Nine particles with a power-law potential: the lowest level of each permutation symmetry

Nine particles of equal mass move in the three-dimensional continuum at zero total momentum, with H = Σpᵢ²/2m + Σv(rᵢⱼ) over 36 pairs and v(r) = r^(3/2). Units are ħ = m = 1. Functions of their positions are sorted by Young diagrams, from the symmetric [9] to the antisymmetric [1,1,1,1,1,1,1,1,1]. Bound the bottom E of the spectrum for each diagram with at most four rows. Which orderings follow?

Bounds and ranges are rounded outwards (lower ends down, upper ends up). Gaps come from the printed numbers.

Pairs. At zero total momentum H is the sum over pairs of ap² + v with a = 2/9 (Hall–Post), so an even pair is above that operator's lowest even level, and an odd pair above its lowest odd one. These are at least 1.421 and 2.231. On average, even pairs outnumber odd ones by the diagram's content, Σ(column − row).
Stars. H is also half the sum, over each choice of a central particle, of the others moving independently around it in ap² + v with a = 1/8 (Lévy-Leblond). They must fill its levels as if each column of the diagram were one kind of fermion. Let Fₙ be the sum of the lowest n states; labels such as 1p count the levels within a partial wave. A column of length n then contributes [(9 − n)Fₙ + nFₙ₋₁]/2. The lowest states are at or above 1.110 (1s) and 1.743 (1p ×3).
diagram | content | even, odd pairs | pairs: E ≥
[9] | 36 | 36, 0 | 51.15
[8,1] | 27 | 31.5, 4.5 | 54.80
[7,2] | 20 | 28, 8 | 57.63
[7,1,1] | 18 | 27, 9 | 58.44
[6,3] | 15 | 25.5, 10.5 | 59.66
[6,2,1] | 12 | 24, 12 | 60.87
[6,1,1,1] | 9 | 22.5, 13.5 | 62.09
[5,4] | 12 | 24, 12 | 60.87
[5,3,1] | 8 | 22, 14 | 62.49
[5,2,2] | 6 | 21, 15 | 63.30
[5,2,1,1] | 4 | 20, 16 | 64.11
[4,4,1] | 6 | 21, 15 | 63.30
[4,3,2] | 3 | 19.5, 16.5 | 64.52
[4,3,1,1] | 1 | 18.5, 17.5 | 65.33
[4,2,2,1] | −1 | 17.5, 18.5 | 66.14
[3,3,3] | 0 | 18, 18 | 65.73
[3,3,2,1] | −3 | 16.5, 19.5 | 66.95
[3,2,2,2] | −6 | 15, 21 | 68.16
Stars beat pairs for none of these; for [3,2,2,2] they give 5 F₄ + 4 F₃ + 4 F₁ ≥ 54.51.

Upper bounds come from one determinant for each column, a product that has exactly that symmetry because the columns fill nested sets of oscillator orbitals, the lowest being exp(−r²/2s), filled in the order x, y, z, xx, xy, xz, yy, …. With Q quanta, their internal kinetic energy is (Q + 12)/2s, and their potential energy is a sum of Talmi integrals Iₖ, the means of v in the densities r²ᵏ exp(−r²/2s). As v is concave in r², any tangent α + λr² lies above it, and that solvable problem bounds E from the same side (envelope theory). The gap to the best lower bound is relative to the trial state's kinetic energy.
diagram | Q | ⟨V⟩ | s | E ≤ | envelope: E ≤ | gap
[9] | 0 | 36I₀ | 0.273 | 51.22 | 52.96 | 0.32%
[8,1] | 1 | (63/2)I₀ + (9/2)I₁ | 0.276 | 54.87 | 56.72 | 0.30%
[7,2] | 2 | (111/4)I₀ + (15/2)I₁ + (3/4)I₂ | 0.279 | 58.49 | 60.44 | 3.4%
[7,1,1] | 2 | 27I₀ + 9I₁ | 0.279 | 58.52 | 60.44 | 0.32%
[6,3] | 3 | (99/4)I₀ + 9I₁ + (9/4)I₂ | 0.282 | 62.08 | 64.12 | 9.1%
[6,2,1] | 3 | (47/2)I₀ + (23/2)I₁ + I₂ | 0.282 | 62.13 | 64.12 | 4.7%
[6,1,1,1] | 3 | (45/2)I₀ + (27/2)I₁ | 0.282 | 62.17 | 64.12 | 0.30%
[5,4] | 4 | (45/2)I₀ + 9I₁ + (9/2)I₂ | 0.284 | 65.63 | 67.76 | 17%
[5,3,1] | 4 | (83/4)I₀ + (25/2)I₁ + (11/4)I₂ | 0.284 | 65.70 | 67.76 | 11%
[5,2,2] | 4 | 20I₀ + 14I₁ + 2I₂ | 0.284 | 65.73 | 67.76 | 8.6%
[5,2,1,1] | 4 | (77/4)I₀ + (31/2)I₁ + (5/4)I₂ | 0.284 | 65.76 | 67.76 | 5.9%
[4,4,1] | 5 | (75/4)I₀ + 12I₁ + (21/4)I₂ | 0.286 | 69.24 | 71.38 | 20%
[4,3,2] | 5 | (35/2)I₀ + (29/2)I₁ + 4I₂ | 0.286 | 69.29 | 71.38 | 16%
[4,3,1,1] | 5 | (67/4)I₀ + 16I₁ + (13/4)I₂ | 0.286 | 69.32 | 71.38 | 13%
[4,2,2,1] | 5 | 16I₀ + (35/2)I₁ + (5/2)I₂ | 0.286 | 69.35 | 71.38 | 11%
[3,3,3] | 6 | 15I₀ + 15I₁ + 6I₂ | 0.288 | 72.84 | 74.96 | 23%
[3,3,2,1] | 6 | (55/4)I₀ + (35/2)I₁ + (19/4)I₂ | 0.288 | 72.90 | 74.96 | 19%
[3,2,2,2] | 6 | (51/4)I₀ + (39/2)I₁ + (15/4)I₂ | 0.288 | 72.94 | 74.96 | 15%

What follows. The bounds order 106 of the 153 pairs of diagrams, through chains of these steps: [9] is below [8,1]; [8,1] is below [7,2] and [7,1,1]; [7,2] and [7,1,1] are below [6,3], [6,2,1] and [5,4]; [6,3] is below [6,1,1,1]; [6,2,1] and [6,1,1,1] are below [5,3,1], [5,2,2], [5,2,1,1], [4,4,1], [4,3,2] and [4,3,1,1]; [5,4] and [5,3,1] are below [4,2,2,1], [3,3,3], [3,3,2,1] and [3,2,2,2]; and more. Among them are [7,1,1] < [6,3], [7,1,1] < [5,4] and [6,1,1,1] < [5,3,1], where neither diagram comes from the other by moving boxes downwards. The step from [9] to [8,1] costs between 3.58 and 3.72.